Smearing bounds for a quantum plasma of three species

Point charges Z fill space on a rigid background of charge density −3/(4πr_s³), with Coulomb forces, in Hartree units. We bound the ground-state energy per particle, ε, at r_s = 0.04, 0.15, 3 and 6.

Species | Fixed share | Z | Mass | Statistics
A | 0.1 | 2 | 1 | Bose
B | 0.3 | 3 | 3 | Fermi, one flavour
C | 0.6 | 4 | 5 | Bose

Bounds are rounded outwards (lower ones down, upper ones up), and each species' trial energy is rounded up. Gaps come from the printed numbers.

Following Lieb and Narnhofer, smear each charge over a radius R, with a share Q(y) of it within yR. By Newton's theorem that lowers the repulsion, and with the self-energies Z²α/R added the electrostatic energy is positive. Here α = (1 + ∫₀¹Q²/y² dy)/2. The background costs ZβR²/(2r_s³) more, with β = ∫₀¹y² dQ. The best R = r_s∛(Zα/β) bounds the potential energy by −cZ^(5/3)/r_s, where c = (3/2)∛(α²β).

(a) The density ∝ y³(1 − y³) has Q = 3y⁶ − 2y⁹, so Q²/y² = 9y¹⁰ − 12y¹³ + 4y¹⁶. Then 2α = 1 + 9/11 − 6/7 + 4/17 = 1566/1309, and β = 9/4 − 18/11 = 27/44. So ∛(α/β) = 0.9915 and c ≤ 0.9050.

(b) The density ∝ y(1 − y) has Q = 5y⁴ − 4y⁵, so Q²/y² = 25y⁶ − 40y⁷ + 16y⁸. Then 2α = 1 + 25/7 − 5 + 16/9 = 85/63, and β = 10/3 − 20/7 = 10/21. So ∛(α/β) = 1.123 and c ≤ 0.9010.

(c) The density ∝ (1 + 4y²)(1 − y) has Q = (20/13)y³ − (15/13)y⁴ + (48/13)y⁵ − (40/13)y⁶, so Q²/y² = (400/169)y⁴ − (600/169)y⁵ + (165/13)y⁶ − (3040/169)y⁷ + (3504/169)y⁸ − (3840/169)y⁹ + (1600/169)y¹⁰. Then 2α = 1 + 80/169 − 100/169 + 165/91 − 380/169 + 1168/507 − 384/169 + 1600/1859 = 52256/39039, and β = 12/13 − 10/13 + 240/91 − 30/13 = 44/91. So ∛(α/β) = 1.114 and c ≤ 0.9009.

The uniform ball has α = β = 3/5 and c = 9/10, the best of these. Here ⟨Z^(5/3)⟩ = 0.1 × 3.1748 + 0.3 × 6.2403 + 0.6 × 10.079 = 8.2370, which one radius for all would raise to ∛(⟨Z²⟩²⟨Z⟩) = ∛(12.7² × 3.5) = 8.2647. Ideal Fermi seas bound the kinetic energy by (0.3 × 0.11366)/r_s² = 0.034098/r_s². From above, fermions take the best of a Fermi sea and a polarized determinant of Gaussians on a bcc lattice while bosons take a Bogoliubov state or a bcc crystal of Gaussians. The species are either mixed but independent, or apart in neutral domains, and the table has each one's energy per particle.

r_s | 0.04 | 0.15 | 3 | 6
ε ≥, uniform balls of one radius | −164.7 | −48.08 | −2.476 | −1.239
ε ≥, (a) | −165.1 | −48.19 | −2.482 | −1.242
ε ≥, (b) | −164.3 | −47.97 | −2.471 | −1.236
ε ≥, (c) | −164.3 | −47.96 | −2.470 | −1.236
ε ≥, uniform balls with R ∝ ∛Z | −164.1 | −47.91 | −2.468 | −1.235
A mixed | −8.2 (Bogoliubov) | −2.56 (Bogoliubov) | −0.267 (crystal) | −0.148 (crystal)
B mixed | 13.8 (sea) | −10.70 (crystal) | −1.038 (crystal) | −0.540 (crystal)
C mixed | −74.7 (Bogoliubov) | −33.98 (crystal) | −2.439 (crystal) | −1.251 (crystal)
ε ≤, mixed | −41.5 | −23.85 | −1.801 | −0.927
A apart | −18.4 (Bogoliubov) | −6.01 (Bogoliubov) | −0.541 (crystal) | −0.329 (crystal)
B apart | 85.7 (sea) | −11.52 (sea) | −1.574 (crystal) | −0.829 (crystal)
C apart | −84.3 (Bogoliubov) | −37.06 (crystal) | −2.751 (crystal) | −1.413 (crystal)
ε ≤, apart | −26.7 | −26.29 | −2.176 | −1.129
best gap/(0.9⟨Z^(5/3)⟩/r_s) | 66% | 44% | 12% | 8.6%